Intermediate Hamiltonians for the Hellmann pseudopotential in two dimensions

In the continuum in two dimensions, H = −½∇² + V(r) in atomic units, with V(r) = −1/r + 0.5e^(−2r)/r. Bound the lowest level E with |m| = 1 and with |m| = 2, by splitting off a solvable Coulomb Hamiltonian H₀ and projecting the rest on N functions. Errors, in brackets, are relative to the binding energy.

Bounds are rounded outwards (lower ones down, upper ones up), and the Sturmians' κ and Z in the safe direction. Errors come from the printed numbers.

Write H = H₀ + W with W > 0. By Cauchy–Schwarz, W ≥ Σ|i⟩(B⁻¹)ᵢⱼ⟨j| for any N functions, where Bᵢⱼ = ⟨i|1/W|j⟩. Bazley takes H₀'s lowest eigenstates, so the levels are bounded below by those of an N×N matrix, but capped at the first level of H₀ that is left out. Ritz's upper bound uses ⟨i|W|j⟩ in place of B⁻¹. Integrals and eigenvalues are enclosed in interval arithmetic, and errors are measured from the middle of a validated node count's interval. The tables give that matrix's lowest eigenvalue, the cap, and the resulting bounds.

For |m| = 1, −0.209936657 < E < −0.209936656, and the next level is between −0.07733 and −0.07732. The base potential −1.05/r leaves W = 0.05/r + 0.5e^(−2r)/r. H₀'s levels begin −0.245, −0.0882 and −0.045, and its first two reduced radial functions are r^(3/2) e^(−7r/10) and (1 − 7r/25)r^(3/2) e^(−21r/50). In the first, ⟨1/W⟩ ≈ 53.0380, whose inverse 0.0188544 replaces ⟨W⟩ = 19467/491300 ≈ 0.0396234. For N = 2, with normalized functions, B ≈ [[53.0380, −22.6360], [−22.6360, 170.777]] and B⁻¹ ≈ [[0.0199849, 0.00264895], [0.00264895, 0.00620670]].
N | matrix's lowest | cap | lower | Ritz | lower, next level
1 | −0.2261 | −0.0882 | −0.227 (8.1%) | −0.2053 (2.2%) | −0.0882 (14%)
2 | −0.2251 | −0.045 | −0.226 (7.7%) | −0.2066 (1.6%) | −0.0820 (6.0%)
3 | −0.2247 | −49/1800 | −0.225 (7.2%) | −0.2069 (1.4%) | −0.0816 (5.5%)
4 | −0.2246 | −441/24200 | −0.225 (7.2%) | −0.2070 (1.4%) | −0.0815 (5.4%)
6 | −0.2245 | −0.0098 | −0.225 (7.2%) | −0.2071 (1.4%) | −0.0814 (5.3%)

The deeper base −4.7/r, tuned for N = 6, has the levels −2209/450, −1.7672 and −2209/2450. In its lowest state, ⟨1/W⟩ ≈ 0.1669299, whose inverse 5.99054 replaces ⟨W⟩ = 146283599/17874600 ≈ 8.18388. For N = 2, with normalized functions, B ≈ [[0.166930, −0.0641822], [−0.0641822, 0.515552]] and B⁻¹ ≈ [[6.29169, 0.783266], [0.783266, 2.03718]].
N | matrix's lowest | cap | lower | Ritz | lower, next level
1 | 1.082 | −1.7672 | −1.77 (743%) | 3.28 (1660%) | −1.77 (2190%)
2 | −0.1344 | −2209/2450 | −0.902 (330%) | −0.081 (61%) | −0.902 (1070%)
3 | −0.209128 | −2209/4050 | −0.546 (160%) | −0.2036 (3.0%) | −0.546 (606%)
4 | −0.21148 | −2209/6050 | −0.366 (74%) | −0.2085 (0.68%) | −0.366 (373%)
6 | −0.21149 | −0.196356 | −0.2115 (0.74%) | −0.2085 (0.68%) | −0.197 (155%)
The cap sets the lower bound on E at N = 1, 2, 3 and 4.

Bound Coulomb states are not complete, but the Sturmians Sₙ, which are r^(3/2) e^(−κr) times Laguerre polynomials orthonormal in the weight 1/r, are. With a base −Z/r, they make H₀ + ½κ² diagonal, with entries κ(n + 1.5) − Z for n = 0, 1, …. Projecting W on Sₙ/r then proves E ≥ −½κ² if that diagonal plus B⁻¹ is positive, and no omitted entry is negative. Any Z ≥ 1 keeps W positive, and Z is taken about as large as the omitted entries allow. The Ritz column uses its own κ, at which −½κ² is its result. For N = 1, κ = 0.64868 and Z = 1.62 give the entries −0.64698 and 0.0017, and B⁻¹ ≈ 0.646988 lifts the first to 8.0×10⁻⁶. For N = 2, κ = 0.64816 and Z = 2.2 give the entries −1.22776, −0.5796 and 0.06856. Then B ≈ [[0.81405391, −0.019817414], [−0.019817414, 0.80992813]], and the sum [[0.00139202, 0.0300750], [0.0300750, 0.655813]] has determinant 8.4×10⁻⁶.
N | κ | Z | lower | Sturmian Ritz | time
1 | 0.64868 | 1.62 | −0.21040 (0.22%) | −0.2089 (0.49%) | 50 ms
2 | 0.64816 | 2.2 | −0.21006 (0.059%) | −0.20960 (0.16%) | 0.1 s
3 | 0.648016 | 2.9 | −0.209963 (0.013%) | −0.20980 (0.065%) | 0.2 s
4 | 0.647989 | 3.5 | −0.2099449 (0.0039%) | −0.209888 (0.023%) | 0.3 s
6 | 0.6479774 | 4.8 | −0.20993736 (0.00034%) | −0.2099299 (0.0032%) | 0.6 s
From below, one Sturmian beats the best result with six bound states.

For |m| = 2, −0.079851724 < E < −0.079851723, and the next level is between −0.040751 and −0.040750. With the base −1.05/r, H₀'s levels begin −0.0882, −0.045 and −49/1800, and its first two reduced radial functions are r^(5/2) e^(−21r/50) and (1 − 3r/25)r^(5/2) e^(−3r/10). In the first, ⟨1/W⟩ ≈ 142.6156, whose inverse 0.00701186 replaces ⟨W⟩ ≈ 0.00859014. For N = 2, with normalized functions, B ≈ [[142.6156, −48.39530], [−48.39530, 314.1866]] and B⁻¹ ≈ [[0.00739858, 0.00113963], [0.00113963, 0.00335836]].
N | matrix's lowest | cap | lower | Ritz | lower, next level
1 | −0.08119 | −0.045 | −0.0812 (1.7%) | −0.07960 (0.32%) | −0.0450 (10%)
2 | −0.080835 | −49/1800 | −0.08084 (1.2%) | −0.07973 (0.15%) | −0.04161 (2.1%)
3 | −0.080723 | −441/24200 | −0.08073 (1.1%) | −0.079761 (0.11%) | −0.04141 (1.6%)
4 | −0.080672 | −441/33800 | −0.08068 (1.0%) | −0.079771 (0.10%) | −0.04134 (1.4%)
6 | −0.080626 | −441/57800 | −0.08063 (0.97%) | −0.079780 (0.090%) | −0.04128 (1.3%)

The deeper base −3.3/r, tuned for N = 6, has the levels −0.8712, −1089/2450 and −121/450. In its lowest state, ⟨1/W⟩ ≈ 0.984067, whose inverse 1.01619 replaces ⟨W⟩ ≈ 1.23014. For N = 2, with normalized functions, B ≈ [[0.984067, −0.335607], [−0.335607, 2.17279]] and B⁻¹ ≈ [[1.07270, 0.165688], [0.165688, 0.485830]].
N | matrix's lowest | cap | lower | Ritz | lower, next level
1 | 0.1450 | −1089/2450 | −0.445 (457%) | 0.359 (550%) | −0.445 (992%)
2 | −0.06261 | −121/450 | −0.269 (237%) | −0.0532 (33%) | −0.269 (560%)
3 | −0.079253 | −0.18 | −0.180 (125%) | −0.0786 (1.6%) | −0.180 (342%)
4 | −0.0798862 | −1089/8450 | −0.1289 (61%) | −0.079802 (0.062%) | −0.1289 (216%)
6 | −0.0798884 | −0.0753633 | −0.079889 (0.047%) | −0.079806 (0.057%) | −0.0754 (85%)
The cap sets the lower bound on E at N = 1, 2, 3 and 4.

With Sturmians, the entries are κ(n + 2.5) − Z. For N = 1, κ = 0.399647 and Z = 1.39 give the entries −0.3908825 and 0.0087645, and B⁻¹ ≈ 0.39088275 lifts the first to 2.5×10⁻⁷. For N = 2, κ = 0.3996358 and Z = 1.79 give the entries −0.7909105, −0.3912747 and 0.0083611. Then B ≈ [[1.264361156, −0.002320089469], [−0.002320089469, 1.262021717]], and the sum [[5.425×10⁻⁶, 0.001454], [0.001454, 0.4011]] has determinant 6.2×10⁻⁸.
N | κ | Z | lower | Sturmian Ritz | time
1 | 0.399647 | 1.39 | −0.0798589 (0.0090%) | −0.0798482 (0.0044%) | 60 ms
2 | 0.3996358 | 1.79 | −0.0798544 (0.0034%) | −0.0798491 (0.0033%) | 0.1 s
3 | 0.3996328 | 2.1 | −0.0798532 (0.0018%) | −0.0798498 (0.0024%) | 0.3 s
4 | 0.399631 | 2.5 | −0.07985247 (0.00093%) | −0.0798503 (0.0018%) | 0.3 s
From below, one Sturmian beats the best result with six bound states.